Sum-rule bounds on the polarizability of H₂GeNH

H₂GeNH has a symmetric H₂Ge–N unit in the yz plane, with z pointing from Ge to N, and H′ turned about z by τ from the +y side. It has Ge–H = 1.54 Å, Ge–N = 1.71 Å, N–H′ = 1.03 Å, ∠HGeN = 123°, ∠GeNH′ = 109° and τ = 0°. Ĥ is the Coulomb Hamiltonian of 8 electrons (34 more are frozen) in 8 orbitals: 14a′² 15a′² 16a′² 5a″² of Hartree–Fock (RHF) in aug-cc-pVDZ, and the 4 virtual combinations spanning their coupled response to an electric field along z. Its rounded integrals define a finite-basis problem, not the continuum one. Energies are in Eh, with totals counted from E(RHF) = −2131.464 Eh. The Fock levels are 14a′ −0.562 (42% on N), 15a′ −0.502 (48% on H), 16a′ −0.409 (76% on N), 5a″ −0.361 (68% on N), v₁ 0.061, v₂ 0.159, v₃ 0.228 and v₄ 0.374. Percentages are uncertified weights of orbitals on sets of like atoms and, below, of vectors in excitations i → a of the RHF determinant (only the largest are listed).

ψ is the lowest of 924 ¹A′ states (in Cs). An excited state n, at ω above it, has strength s = |⟨n|Z|ψ⟩|², where Z sums the electrons' coordinates. Bound α_zz = 2Σs/ω in atomic units, from the sums m_k = Σsωᵏ, which are expectation values in ψ, and a sharp floor under ω. Bounds are rounded outwards. Widths are taken from the printed bounds; other table entries, intermediate steps and diagnostics use unrounded values.

Z takes ψ into 923 excited ¹A′ states, as 32% 5a″ → v₁, 16% 16a′ → v₂ and 14% 15a′ → v₃. The lowest (83% 5a″ → v₁) has ω ≥ Δ = 0.214. Both ψ and Δ come from an untimed diagonalization, and are then verified. The sums are m₀ = 9.20623, m₁ = 3.67225, m₂ = 1.60476 and m₃ = 0.777709. Putting every ω at Δ gives Unsöld's α_zz ≤ 2m₀/Δ = 18.412/0.214 ≈ 86.1. The mean is a₁ = m₁/m₀ = 0.39889, so by convexity α_zz ≥ 18.412/0.39889 ≈ 46.1. With the variance b₁² = m₂/m₀ − a₁² ≈ 0.01520, the worst case is a 2×2 matrix with elements a₁, b₁ and a* that has one level at Δ. That needs a* = 0.214 + 0.01520/(0.39889 − 0.214) ≈ 0.2962, so α_zz ≤ 18.412/(0.39889 − 0.01520/0.2962) ≈ 53.0. From m₃ the true element is a₂ ≈ 0.5843, and 18.412/(0.39889 − 0.01520/0.5843) ≈ 49.3 is a lower bound again. In general the sums through m_2k fix k Lanczos steps, and α_zz = 2m₀/(a₁ − b₁²/(a₂ − b₂²/…)). As the derivatives of 1/ω alternate in sign, this is too low when cut off after a_k (Gauss), and too high when closed by the a* that puts a pole at Δ (Radau):
k | a_k | b_k | a* | α_zz ≥ | ≤ | width/middle
1 | 0.3989 | 0.1233 | 0.2962 | 46.1 | 53.0 | 14%
2 | 0.5843 | 0.4058 | 0.7857 | 49.3 | 51.4 | 4.2%
3 | 1.074 | 0.4366 | 0.8744 | 50.63 | 51.14 | 1.0%
4 | 1.603 | 0.7920 | 1.075 | 50.86 | 51.04 | 0.35%
5 | 1.928 | 0.9768 | 1.332 | 50.937 | 51.007 | 0.14%
6 | 2.096 | 1.073 | 1.723 | 50.970 | 50.999 | 0.057%
7 | 2.559 | 1.073 | 1.591 | 50.985 | 50.996 | 0.022%

The 7 steps take 6 ms. At k = 2, Gauss puts the rounded strengths 7.369 at 0.337 and 1.837 at 0.646, and Radau 2.101 at 0.214, 6.998 at 0.444 and 0.107 at 1.111. The uncertified spectrum's main lines are 1.57 at 0.215 (83% 5a″ → v₁), 1.63 at 0.321 (85% 16a′ → v₂) and 2.35 at 0.474 (81% 14a′ → v₂). Radau's pole at Δ gives 38% of its bound, and the real level 29% of α_zz. The upper side has 20% of the unrounded slack. The oscillator strengths sum to 2m₁ = 7.34, against 8 active electrons.

For comparison, coupled Hartree–Fock with all electrons and all of aug-cc-pVDZ gives α_zz = 52.2 (uncertified). At a frequency ν < 0.214, 2/ω becomes 1/(ω − ν) + 1/(ω + ν). At k = 7, the ν² coefficient of α_zz lies in [543.6, 547.0], and α_zz(ν) in:
ν | k = 1 | k = 2 | k = 7
0.064 | [47.3, 56.1] | [51.0, 54.0] | [53.362, 53.392]
0.13 | [51.6, 70.6] | [57.2, 65.9] | [63.64, 63.93]
0.19 | [59.7, 156.5] | [70.2, 131.6] | [106, 117]

Changing Ge–N from 1.71 Å, with new orbitals:
Ge–N | Δ | m₀ | a₁ | b₁ | α_zz at k = 1 | at k = 7
1.50 Å | 0.272 | 8.459 | 0.4280 | 0.105 | [39.5, 42.8] | [41.7690, 41.7716]
2.00 Å | 0.154 | 10.25 | 0.3613 | 0.130 | [56.7, 70.8] | [65.740, 65.795]

So α_zz rises at each step from 1.50 Å to 2.00 Å.